The mixture A₄B₂C in a one-dimensional trap, with contact forces

Four bosons A of mass 3, two bosons B of mass 3 and one particle C of mass 1 move in ℝ, each with p²/2m + ½mx² (ħ = ω = 1). A pair at distance r has V = 0 for AA, V = −0.2δ(r) for AB, V = −0.4δ(r) for AC, V = 0.1δ(r) for BB and V = −0.4δ(r) for BC. E is the ground-state energy.

Bounds, including those on the pairs' levels, are rounded outwards (lower ones down, upper ones up). The gap and percentages come from the printed numbers.

The total mass is 12 + 6 + 1 = 19. Post's identity makes H − 1/2 a sum of pair terms ½wp² + ½kr² + V, with k = mm′/19 and w = (m + m′)²/(19mm′). For gδ(r) the lowest level is η√(wk), where 2Γ(¾ − η/2)/Γ(¼ − η/2) = −γ and γ = g/(w³k)^¼.
pair | number | k | w | √(wk) | γ | η | level ≥
AA | 6 | 9/19 | 4/19 | 0.31579 | 0 | 0.50000 | 0.1578
AB | 8 | 9/19 | 4/19 | 0.3158 | −0.7757 | −0.0973 | −0.0308
AC | 4 | 3/19 | 16/57 | 0.2105 | −1.64545 | −1.2739 | −0.2682
BB | 1 | 9/19 | 4/19 | 0.3158 | 0.3878 | 0.6887 | 0.2174
BC | 2 | 3/19 | 16/57 | 0.2105 | −1.64545 | −1.2739 | −0.2682
So E ≥ 0.5 + 6 × 0.1578 − 8 × 0.0308 − 4 × 0.2682 + 0.2174 − 2 × 0.2682 = −0.1914.

The internal kinetic energy of A₄ and B₂ can be reshared, since any normalized mix of pᵢ − P/N, pⱼ − P′/N′ and two species' relative momentum is conjugate to r, with P and P′ their total momenta. A share s from N bosons of total mass M gives like pairs w = 4s/M, and n unlike pairs √w = Σ√(s(N − 1)²/Mn) + √((M + M′)²/19MM′n). A gives 0.25 (was 12/19) to AA, 0.48 (was 6/19) to AB and 0.27 (was 1/19) to AC; B gives 0.65 (was 12/19) to AB, 0.09 (was 6/19) to BB and 0.26 (was 1/19) to BC (50 ms to optimize).
pair | w, rounded down | √(wk) | γ | η | level ≥
AA | 0.25 × 1/3 ≥ 0.083333 | 0.1987 | 0 | 0.5000 | 0.0993
AB | [√(0.48 × 3/32) + √(0.65 × 1/48) + √(9/304)]² ≥ 0.25056 | 0.3445 | −0.6807 | −0.0045 | −0.0016
AC | [√(0.27 × 3/16) + √(169/912)]² ≥ 0.42964 | 0.2605 | −1.19575 | −0.5880 | −0.1532
BB | 0.09 × 2/3 ≥ 0.060000 | 0.1686 | 0.9943 | 0.8912 | 0.1502
BC | [√(0.26 × 1/12) + √(49/228)]² ≥ 0.37305 | 0.2427 | −1.3294 | −0.7736 | −0.1878
Now E ≥ 0.5 + 6 × 0.0993 − 8 × 0.0016 − 4 × 0.1532 + 0.1502 − 2 × 0.1878 = 0.2448.

From above take exp(−½Σar²), with a = 0.52 for AA, 0.77 for AB, 0.43 for AC, 0.42 for BB and 0.44 for BC. A pair has ⟨r²⟩ = (1/2)R and ⟨δ⟩ = 1/√(πR), where R is its resistance in a network of conductances a. Modes within A have stiffness 4 × 0.52 + 2 × 0.77 + 1 × 0.43 = 4.05 and within B have stiffness 4 × 0.77 + 2 × 0.42 + 1 × 0.44 = 4.36. Energies are rounded up.
pair | R | (1/4)a(1/m + 1/m′) | (1/4)kR | ⟨V⟩ | all such pairs
AA | 2/4.05 ≈ 0.4938 | 0.0867 | 0.0585 | 0 | 0.8712
AB | (3/4)/4.05 + (1/2)/4.36 + 1/6.742 ≈ 0.4482 | 0.1284 | 0.0531 | −0.1685 | 0.1040
AC | (3/4)/4.05 + 1/2.490 ≈ 0.5868 | 0.1434 | 0.0232 | −0.2946 | −0.5120
BB | 2/4.36 ≈ 0.4587 | 0.0700 | 0.0544 | 0.0834 | 0.2078
BC | (1/2)/4.36 + 1/2.2246 ≈ 0.5642 | 0.1467 | 0.0223 | −0.3004 | −0.2628
With the centre of mass, E ≤ 0.9082.

So 0.2448 ≤ E ≤ 0.9082. The gap 0.6634 is 21% of the trial state's Σ|⟨V⟩| = 3.21, and resharing closed 40% of Post's. Gaussians of the unrounded widths overshoot the reshared levels by totals of 0.0083 for AA, 0.2077 for AB, 0.2594 for AC, 0.0203 for BB and 0.1500 for BC, leaving 0.0177 for the trial state's extra kinetic energy and rounding. Attraction wins, as E is below the free 3.5. Without the trap this state has internal energy −0.559 or less, so some of the atoms bind by themselves.

Changing only AB gives:
V for AB | A's share to AB | Post | reshared | upper
0.2δ(r) | 0.21 | 2.147 | 2.580 | 3.249
−0.1δ(r) | 0.33 | 0.672 | 1.068 | 1.556
−0.4δ(r) | 0.704 | −2.765 | −1.795 | −0.560